The Neumann gap of a polyomino of 21 squares

· · · A · · · ·
· · · B · C · ·
· · · D · E · ·
· · · F G H I J
· K · L M · · ·
N O P Q R S T ·
· · · · U · · ·

With ∂ψ/∂n = 0 on the boundary of these 21 unit squares, the continuum −∇² has λ₁ = 0. Bound λ₂. How good are the upper bounds from its area and moments?

Bounds are rounded outwards (lower ones down, upper ones up). Widths and ratios come from the printed bounds.

Let m be the mean of ψ on a square. Over adjacent pairs, Σ(m − m′)² ≤ ∫|∇ψ|², and the variance within the squares is at most ∫|∇ψ|²/π². Adding the variances between and within them gives 1/λ₂ ≤ 1/a + 1/π², where a is the gap of the squares' graph Laplacian.

Dropping FL and QR leaves a tree. Join every pair of squares by its path. By Cauchy–Schwarz, 21/a is at most the largest total length of the paths through one link.

link | smaller side | sizes | each side's summed distances to it | total length
GM | ABCDEFGHIJ | 10, 11 | 21, 28 | 10×11 + 11×21 + 10×28 = 621
LM | KLNOPQ | 6, 15 | 14, 39 | 6×15 + 15×14 + 6×39 = 534
LQ | KNOPQ | 5, 16 | 9, 54 | 5×16 + 16×9 + 5×54 = 494
PQ | KNOP | 4, 17 | 5, 70 | 4×17 + 17×5 + 4×70 = 433
GH | CEHIJ | 5, 16 | 6, 49 | 5×16 + 16×6 + 5×49 = 421
FG | ABDF | 4, 17 | 6, 50 | 4×17 + 17×6 + 4×50 = 370
OP | KNO | 3, 18 | 2, 87 | 3×18 + 18×2 + 3×87 = 351
MR | RSTU | 4, 17 | 4, 51 | 4×17 + 17×4 + 4×51 = 340
DF | ABD | 3, 18 | 3, 67 | 3×18 + 18×3 + 3×67 = 309
BD | AB | 2, 19 | 1, 85 | 2×19 + 19×1 + 2×85 = 227
RS | ST | 2, 19 | 1, 69 | 2×19 + 19×1 + 2×69 = 195
EH | CE | 2, 19 | 1, 68 | 2×19 + 19×1 + 2×68 = 193
HI | IJ | 2, 19 | 1, 68 | 2×19 + 19×1 + 2×68 = 193
KO | K | 1, 20 | 0, 106 | 20 + 106 = 126
NO | N | 1, 20 | 0, 106 | 20 + 106 = 126
AB | A | 1, 20 | 0, 104 | 20 + 104 = 124
ST | T | 1, 20 | 0, 88 | 20 + 88 = 108
CE | C | 1, 20 | 0, 87 | 20 + 87 = 107
IJ | J | 1, 20 | 0, 87 | 20 + 87 = 107
RU | U | 1, 20 | 0, 71 | 20 + 71 = 91

So a ≥ 7/207 and λ₂ ≥ 0.0337. The full Laplacian has the diagonal (1, 2, 1, 2, 2, 3, 3, 3, 2, 1, 1, 3, 3, 1, 3, 2, 3, 4, 2, 1, 1). With 0.0928 taken off it, the pivots are 0.907, 0.805, 0.907, 0.665, 0.805, 1.40, 2.19, 1.21, 1.08, −0.019, 0.907, 5.14, 6.79, 0.907, 0.703, 0.484, 0.592, 2.36, 1.48, 0.233, 0.012. Only J's is negative, so a > 0.0928 and λ₂ ≥ 0.0919. From above, try a bilinear ψ with these corner values:

  ·   ·   · −11 −11   ·   ·   ·   ·
  ·   ·   · −10 −10 −15 −15   ·   ·
  ·   ·   ·  −8  −8 −14 −14   ·   ·
  ·   ·   ·  −5  −5 −10 −13 −16 −17
  ·  22  22  −1  −2  −6 −13 −16 −17
 24  22  19   8   3   2   4   4   ·
 24  23  17  11   5   4   4   4   ·
  ·   ·   ·   ·   5   5   ·   ·   ·

Summed from A to U, ∫|∇ψ|² = (6 + 24 + 6 + 54 + 60 + 76 + 196 + 190 + 54 + 6 + 36 + 364 + 300 + 16 + 132 + 460 + 220 + 30 + 16 + 0 + 4)/6 = 375, ∫ψ² = (3972 + 2928 + 7572 + 1548 + 5880 + 418 + 1288 + 4060 + 7596 + 9804 + 16272 + 322 + 168 + 19468 + 14826 + 7030 + 1750 + 456 + 448 + 576 + 814)/36 = 8933/3 and ∫ψ = −3/2. Without its mean, ψ gives λ₂ ≤ 0.126. On triangles of diameter h, Crouzeix–Raviart elements with Liu's correction, and conforming linear ones, give these lower and upper bounds:

h | edges | lower | upper | width/upper | time
1 | 146 | 0.102 | 0.128 | 20% | 10 ms
1/2 | 544 | 0.108 | 0.119 | 9.2% | 20 ms
1/4 | 2096 | 0.1112 | 0.1153 | 3.6% | 40 ms
1/8 | 8224 | 0.1124 | 0.1141 | 1.5% | 0.3 s (also bounding λ₃ to λ₆)

From the picture's lower left corner, the centroid is (25/6, 125/42), the variances of x and y are 773/252 and 4619/1764, and their covariance is 34/63. So 3x + 2y, less its mean, gives λ₂ ≤ 0.292, which is 2.6 times the table's 0.1141. The disc of equal area (Szegő–Weinberger) gives 1.8412²π/21 ≤ 0.508, or 4.5 times.